Cutting a C₂₁H₁₅ anion with four hexagons into fragments: lower bounds in the Hubbard model

The neutral parent is C₂₁H₁₅, with the SMILES [CH2]c1cccc2cc3cc4c(C=C)cccc4cc3cc12. Its 21 carbons, numbered in that order, have one π orbital each, and the 24 bonds are 1–2–…–13, 14–15–…–21, 2–21, 6–21, 8–19, 10–17 and 11–14. The Hamiltonian is H = −t Σ hᵢⱼ + U Σ nᵢ↑nᵢ↓, where hᵢⱼ = Σσ (c†ᵢσ cⱼσ + h.c.) hops along a bond. Here t = 1 and U = 4, so energies are in units of t.

We bound E₀, the lowest energy of this finite lattice model with 22 π electrons, using interacting pieces of at most six atoms.

Bounds are rounded outwards (lower ones down, upper ones up). Gaps and percentages come from the printed numbers.

From above, the best determinant found, which breaks spin symmetry with |n↑ − n↓| up to 0.89, gives −7.888 and a matrix-product state of bond dimension 300 gives E₀ ≤ −10.651, with a hopping energy of −23.1. For a lower bound, put xᵢ = nᵢ − 1 and qᵢ = xᵢ²/2. Since Σxᵢ = 1, the on-site terms equal 4Σqᵢ + 2, and any multiple μ(Σxᵢ − 1) can be subtracted. If H is cut into pieces, E₀ is at least the sum of their lowest eigenvalues, each taken over all electron numbers N and spins S (Anderson's bound).

Start with the bonds. Each term is shared equally among those of the 24 pieces that contain it. Here μ = 1.8, which leaves a constant of 3.8. Like pieces share a row.

piece | how many | N, S | energy ≥
−h₁₂ + 4q₁ + (4/3)q₂ − 1.8x₁ − 0.6x₂ | 1 | 2, 0 | −1.160
−h₂₃ + (4/3)q₂ + 2q₃ − 0.6x₂ − 0.9x₃ | 13 | 2, 0 | −1.343
−h₂,₂₁ + (4/3)(q₂ + q₂₁) − 0.6(x₂ + x₂₁) | 5 | 2, 0 | −1.442
−h₃₄ + 2(q₃ + q₄) − 0.9(x₃ + x₄) | 4 | 2, 0 | −1.237
−h₁₂,₁₃ + 2q₁₂ + 4q₁₃ − 0.9x₁₂ − 1.8x₁₃ | 1 | 2, 0 | −1.042

So E₀ ≥ 3.8 − 1.160 − 13×1.343 − 5×1.442 − 4×1.237 − 1.042 = −28.019. The pieces' ground states disagree: ⟨q₁₂⟩ is 0.111 in {12, 13} but 0.156 in {11, 12} (the trial state has 0.102). Moving a little of a term to the piece where it contributes the higher energy raises the sum.

The next table tunes the shares, then adds a free-electron piece that spans the whole graph (its minimum is −Σ|one-electron levels|), and then lets overlapping pieces trade terms Sᵢ·Sⱼ, xᵢxⱼ and longer hops that cancel in the sum. Each entry has its own tuned μ. A piece that lies inside a larger one is dropped. A linking piece is a bond that those rings miss, with its neighbours if that makes at most six.

pieces | how many | atoms in each | equal | tuned | free piece | trades | gap/hopping energy | seconds
bonds | 24 | 2 | −27.82 | −27.51 | −19.90 | −19.90 | 40% | 2.6
stars (an atom and its neighbours) | 19 | 3–4 | −15.65 | −13.77 | −13.77 | −13.61 | 13% | 4.1
connected triples | 35 | 3 | −17.98 | −16.60 | −16.03 | −15.74 | 22% | 5.5
hexagons with linking pieces | 6 | 4–6 | −14.09 | −13.62 | −13.60 | −13.34 | 12% | 7.9
connected sets of four | 58 | 4 | −17.66 | −13.49 | −13.49 | −13.08 | 11% | 77
bonds with all their neighbours | 22 | 4–6 | −15.29 | −12.88 | −12.88 | −12.42 | 7.7% | 67

For the bonds with all their neighbours, the three steps remove 52%, 0% and 10% of the equal shares' gap. The connected sets of four end above the hexagons with linking pieces, although the latter have up to six atoms.

Here is a whole certificate on the hexagons with linking pieces, with the shares from the column “tuned” rounded. Here μ = 1.2, which leaves a constant of 3.2. A piece's slack is its mean in the trial state less its bound.

piece | copies | N, S | energy ≥ | slack
−h₁₂ − 0.5h₂₃ − 0.7h₂,₂₁ + 4q₁ + 3.1q₂ + 0.3q₃ + 0.4q₂₁ − 1.2x₁ − 0.7x₂ − 0.1(x₃ + x₂₁) | 1 | 4, 1 | −1.523 | 0.219
−0.5(h₂₃ + h₆,₂₁) − 0.3h₂,₂₁ − (h₃₄ + h₄₅ + h₅₆) + 0.9q₂ + 3.7q₃ + 4(q₄ + q₅) + 2q₆ + 1.3q₂₁ − 0.5x₂ − 1.1x₃ − 1.2(x₄ + x₅) − 0.6x₆ − 0.4x₂₁ | 1 | 7, 1/2 | −2.941 | 0.475
−(h₆₇ + h₇₈ + h₁₉,₂₀ + h₂₀,₂₁) − 0.5(h₆,₂₁ + h₈,₁₉) + 2(q₆ + q₈ + q₁₉) + 4(q₇ + q₂₀) + 2.3q₂₁ − 0.6(x₆ + x₈ + x₁₉) − 1.2(x₇ + x₂₀) − 0.7x₂₁ | 1 | 7, 1/2 | −3.656 | 0.794
−(h₈₉ + h₉,₁₀ + h₁₇,₁₈ + h₁₈,₁₉) − 0.5(h₈,₁₉ + h₁₀,₁₇) + 2(q₈ + q₁₉) + 4(q₉ + q₁₈) + 1.9(q₁₀ + q₁₇) − 0.6(x₈ + x₁₀ + x₁₉) − 1.2(x₉ + x₁₈) − 0.5x₁₇ | 1 | 6, 0 | −3.712 | 0.804
−0.5h₁₀,₁₁ − (h₁₁,₁₂ + h₁₂,₁₃) − 0.4h₁₁,₁₄ + 0.6q₁₀ + 2.8q₁₁ + 4(q₁₂ + q₁₃) + 0.5q₁₄ − 0.1(x₁₀ + x₁₄) − 0.5x₁₁ − 1.2(x₁₂ + x₁₃) | 1 | 5, 1/2 | −1.909 | 0.249
−0.5(h₁₀,₁₁ + h₁₀,₁₇) − 0.6h₁₁,₁₄ − (h₁₄,₁₅ + h₁₅,₁₆ + h₁₆,₁₇) + 1.5q₁₀ + 1.2q₁₁ + 3.5q₁₄ + 4(q₁₅ + q₁₆) + 2.1q₁₇ − 0.5x₁₀ − 0.7(x₁₁ + x₁₇) − 1.1x₁₄ − 1.2(x₁₅ + x₁₆) | 1 | 7, 1/2 | −3.180 | 0.529

So E₀ ≥ 3.2 − 1.523 − 2.941 − 3.656 − 3.712 − 1.909 − 3.180 = −13.721. The slacks add up to 3.070, which is this certificate's gap, and 26% of that lies in the piece on {8, 9, 10, 17, 18, 19}. The best entry in the table of all the cuts gives −12.42 ≤ E₀ ≤ −10.651.